Casimir bounds for Cu₃Ni₂ as a cubane with a dangling site

Sites 1, 2, 3 are Cu²⁺ (s = 1/2); sites 4, 5 are Ni²⁺ (s = 1). H = Σ J Sᵢ·Sⱼ over 7 bonds (model values, cm⁻¹):
J = 60 on 1–4, 2–4, 3–4
J = 30 on 1–2, 1–3, 2–3
J = −8 on 4–5
Bound E₀, the lowest of its 72 energies, by splitting H into solvable pieces.

Bounds are rounded outwards (lower ones down, upper ones up). Gaps, the slack and its shares come from the printed numbers.

If H is a sum of pieces, E₀ is at least the sum of their lowest eigenvalues. S(A) sums the spins on the sites A, so S(A)² = Σ s(s+1) + 2Σ Sᵢ·Sⱼ. Two such spins of sizes a and b, coupled to c (written a ⊗ b → c), have S(A)·S(B) = [c(c+1) − a(a+1) − b(b+1)]/2. Images are under the 6 symmetries generated by (2 3) and (1 2).

Minimizing each bond, E₀ ≥ −3×30×(1/2)×(1/2 + 1) − 3×60×(1/2)×(1 + 1) − 8×1×1 = −255.5. That would need S₁·S(2,3,4) = −2×0.75 − 1 = −2.5, below its minimum −1.5.

A star is a site with some of its neighbours. A linear program shares the couplings among stars:
  15 S₁·S(2,3,4) ≥ −15×(1/2)×(2 + 1) = −22.5; likewise S₂·S(1,3,4) and S₃·S(1,2,4)
  45 S₄·S(1,2,3) ≥ −45×1×(3/2 + 1) = −112.5
  −8 S₄·S₅ ≥ −8×1×1 = −8
Pairs in several pieces get their full J: 2×15 = 30 on 1–2; 45 + 15 = 60 on 1–4 (and pairs equivalent by symmetry). So E₀ ≥ −3×22.5 − 112.5 − 8 = −188. No weights do better: ⟨Sᵢ·Sⱼ⟩ = −1/3 on 1–2, 1–3, 2–3; −5/6 on 1–4, 2–4, 3–4; 1 on 4–5 obeys all such inequalities at this energy. But it makes S(1,2,3,4)² = 4.25 + 2×(−3×1/3 − 3×5/6) = −2.75, below its minimum 0.75.

Adding triangles and tetrahedra:
  15 S(1,2,3,4)² ≥ 15×(1/2)×(3/2) = 11.25
  30 S₄·S(1,2,3) ≥ −30×1×(3/2 + 1) = −75
  −8 S₄·S₅ ≥ −8×1×1 = −8
Pairs in several pieces get their full J: 2×30 = 60 on 1–4. Subtract the squares' s(s+1) terms, 45×0.75 + 15×2 = 63.75. So E₀ ≥ 11.25 − 75 − 8 − 63.75 = −135.5. Bicliques such as S(1,2)·S(3,4) gain nothing.

Any state's mean energy bounds E₀ from above. A collinear state with 4, 5 down frustrates 1–2, 1–3, 2–3 and gives −3×30 − 8 + 3×7.5 = −75.5. In a coupled state Sᵢ acts as gᵢS(A) (projection theorem), with g = 1 at first. Joining A to B adds the energy K times the product S(A)·S(B), where K = Σ J gᵢgⱼ over the bonds between them:
  Align S(1,2,3) to 3/2: g = 1/3, inner bonds 3×30×0.25 = 22.5.
  S(1,2,3) with S₄, 3/2 ⊗ 1 → 1/2: product (0.75 − 3.75 − 2)/2 = −2.5, K = 3×60×(1/3) = 60, energy −150; g scales by (3.75 − 2.5)/0.75 = 5/3 and −2/3.
  S(1,2,3,4) with S₅, 1/2 ⊗ 1 → 1/2: product (0.75 − 0.75 − 2)/2 = −1, K = −8×(−2/3) = 16/3, energy −16/3.
So E₀ ≤ 22.5 − 150 − 16/3 = −797/6, with S = 1/2.

method | certified E₀ | relative gap to −133.185
7 bonds | ≥ −255.50 | 92%
+ 23 stars | ≥ −188.00 | 41%
+ 5 triangles and tetrahedra | ≥ −135.50 | 1.7%
+ 3 bicliques | ≥ −135.50 | 1.7%
+ mixtures of S(A)², S(B)², S(A)·S(B) (<0.1 s) | ≥ −135.50 | 1.7%
SDP, ⟨O†O⟩ ≥ 0 for O linear in the spins (4 moments, <0.1 s) | ≥ −168.96 | 27%
SDP, O quadratic (13 moments, <0.1 s) | ≥ −133.203 | 0.014%
collinear | ≤ −75.50 | 43%
coupled | ≤ −132.83 | 0.27%
diagonalization (blocks ≤ 7, <0.1 s) | −133.186 to −133.185 | 0

Uncertified ⟨Sᵢ·Sⱼ⟩, averaged over images, in the ground state (coupled state in brackets): 0.250 (0.250) on 1–2, −0.832 (−0.833) on 1–4, 0.750 (0.667) on 4–5. The last split's slack, −133.185 + 135.5 = 2.315, divides among its pieces by how far their means in that state (from unrounded correlations) exceed their minima:
piece | mean | minimum | share with images
−8 S₄·S₅ | −6.0 | −8 | 86%
15 S(1,2,3,4)² | 11.41 | 11.25 | 7%
30 S₄·S(1,2,3) | −74.84 | −75 | 7%

Diagonalization finds S = 1/2 for the ground state. It puts other total spins, led by 3/2, above −125.82, so at least 7.365 cm⁻¹ higher.